Charge transfer with three strictly correlated electrons on 6 sites of a Lieb lattice

A finite lattice model has three electrons, at most one per site. The sites are A (0,0), B (2,0), C (1,1), D (2,1), E (0,2), F (2,2):

  A   B
    C D
  E   F

The Coulomb pair energy 60/r is rounded to w = 60, 42, 30, 27, 21 at squared distances r² = 1, 2, 4, 5, 8. For 0 ≤ x ≤ 1 the mean occupations are ρ = A 0.3, B 0.9, C 0.5, D 1 − x, E x, F 0.3. A plan is a mixture of configurations (lists of occupied sites) with these means, and V(x) is the least mean repulsion of any plan.

The pair energies are
   B  C  D  E  F
A 30 42 27 30 21
B    42 60 21 30
C       60 42 42
D          27 60
E             30

Lower bounds. For a potential u on the sites, let c be the least of repulsion minus summed u over the 20 configurations. Averaging over a plan gives V(x) ≥ c + Σ u_i ρ_i(x), a line of slope u_E − u_D. Each u below is optimal at the stated x, and a configuration that attains c is in brackets.
1. At x = 0, u = (9, 51, 54, 90, 0, 42) has c = 117 − 150 = −33 (ABD) and Σuρ = 178.2 − 90x, so V ≥ 145.2 − 90x.
2. At x = 1, u = (0, 0, 24, 3, 0, 0) has c = 81 + 0 = 81 (ABE) and Σuρ = 15 − 3x, so V ≥ 96 − 3x.
3. Lines 1 and 2 cross at x ≈ 0.57, where u = (9, 33, 42, 45, 0, 9) has c = 114 − 84 = 30 (ABC) and Σuρ = 101.1 − 45x, so V ≥ 131.1 − 45x.
4. Lines 1 and 3 cross at x ≈ 0.31, where u = (9, 42, 54, 57, 0, 9) has c = 114 − 105 = 9 (ABC) and Σuρ = 127.2 − 57x, so V ≥ 136.2 − 57x.
5. Lines 2 and 3 cross at x ≈ 0.84, where u = (0, 24, 24, 27, 0, 0) has c = 81 − 24 = 57 (ABE) and Σuρ = 60.6 − 27x, so V ≥ 117.6 − 27x.
6. Lines 1 and 4 cross at x ≈ 0.27, where u = (9, 42, 54, 81, 0, 33) has c = 117 − 132 = −15 (ABD) and Σuρ = 158.4 − 81x, so V ≥ 143.4 − 81x.
7. Lines 3 and 4 cross at x ≈ 0.43, where u = (9, 33, 45, 48, 0, 9) has c = 114 − 87 = 27 (ABC) and Σuρ = 105.6 − 48x, so V ≥ 132.6 − 48x.
8. Lines 3 and 5 cross at x = 0.75, where u = (0, 24, 33, 36, 0, 9) has c = 81 − 33 = 48 (ABF) and Σuρ = 76.8 − 36x, so V ≥ 124.8 − 36x.

Upper bounds. At both ends, and wherever the highest line changes, a plan attains it:
x = 0: 0.5 BCD + 0.2 ABD + 0.2 BDF + 0.1 ADF costs 0.5·162 + 0.2·117 + 0.2·150 + 0.1·108 = 145.2.
Lines 1 and 6, x = 1.8/9 = 0.2: 0.3 BCD + 0.2 ABD + 0.2 BCF + 0.2 BDE + 0.1 ADF costs 0.3·162 + 0.2·117 + 0.2·114 + 0.2·108 + 0.1·108 = 127.2.
Lines 6 and 4, x = 7.2/24 = 0.3: 0.3 BCF + 0.3 BDE + 0.2 ABD + 0.1 ACD + 0.1 BCD costs 0.3·114 + 0.3·108 + 0.2·117 + 0.1·129 + 0.1·162 = 119.1.
Lines 4 and 7, x = 3.6/9 = 0.4: 0.3 BCF + 0.3 BDE + 0.2 ABD + 0.1 ACD + 0.1 BCE costs 0.3·114 + 0.3·108 + 0.2·117 + 0.1·129 + 0.1·105 = 113.4.
Lines 7 and 3, x = 1.5/3 = 0.5: 0.3 BCF + 0.2 ABD + 0.2 BCE + 0.2 BDE + 0.1 ADE costs 0.3·114 + 0.2·117 + 0.2·105 + 0.2·108 + 0.1·84 = 108.6.
Lines 3 and 8, x = 6.3/9 = 0.7: 0.4 BCE + 0.2 ABF + 0.2 BDE + 0.1 ADE + 0.1 BCF costs 0.4·105 + 0.2·81 + 0.2·108 + 0.1·84 + 0.1·114 = 99.6.
Lines 8 and 5, x = 7.2/9 = 0.8: 0.5 BCE + 0.2 ABF + 0.1 ADE + 0.1 BDE + 0.1 BEF costs 0.5·105 + 0.2·81 + 0.1·84 + 0.1·108 + 0.1·81 = 96.
Lines 5 and 2, x = 21.6/24 = 0.9: 0.5 BCE + 0.2 BEF + 0.1 ABE + 0.1 ABF + 0.1 ADE costs 0.5·105 + 0.2·81 + 0.1·81 + 0.1·81 + 0.1·84 = 93.3.
x = 1: 0.5 BCE + 0.2 ABE + 0.2 BEF + 0.1 AEF costs 0.5·105 + 0.2·81 + 0.2·81 + 0.1·81 = 93.
Mixing neighbouring plans attains it in between, so V is exact throughout. Its greatest sag below its end-to-end chord is 10.92, and relative to that the largest gap was 104% with 2 lines, 14% with 3 or 4, 6.0% with 5 and 4.1% with 6 or 7.

At a kink two potentials are optimal, so their difference stops a combination of counts n from fluctuating:
x | slope | in every optimal plan
0.2 | −90 → −81 | n(ACE) = 1
0.3 | −81 → −57 | n(DF) = 1
0.4 | −57 → −48 | n(AEF) = 1
0.5 | −48 → −45 | n(CD) = 1
0.7 | −45 → −36 | n(EF) = 1
0.8 | −36 → −27 | n(ABE) = 2
0.9 | −27 → −3 | n(BD) = 1
For any bias b between −81 and −57, V(x) − bx is least at x = 0.3.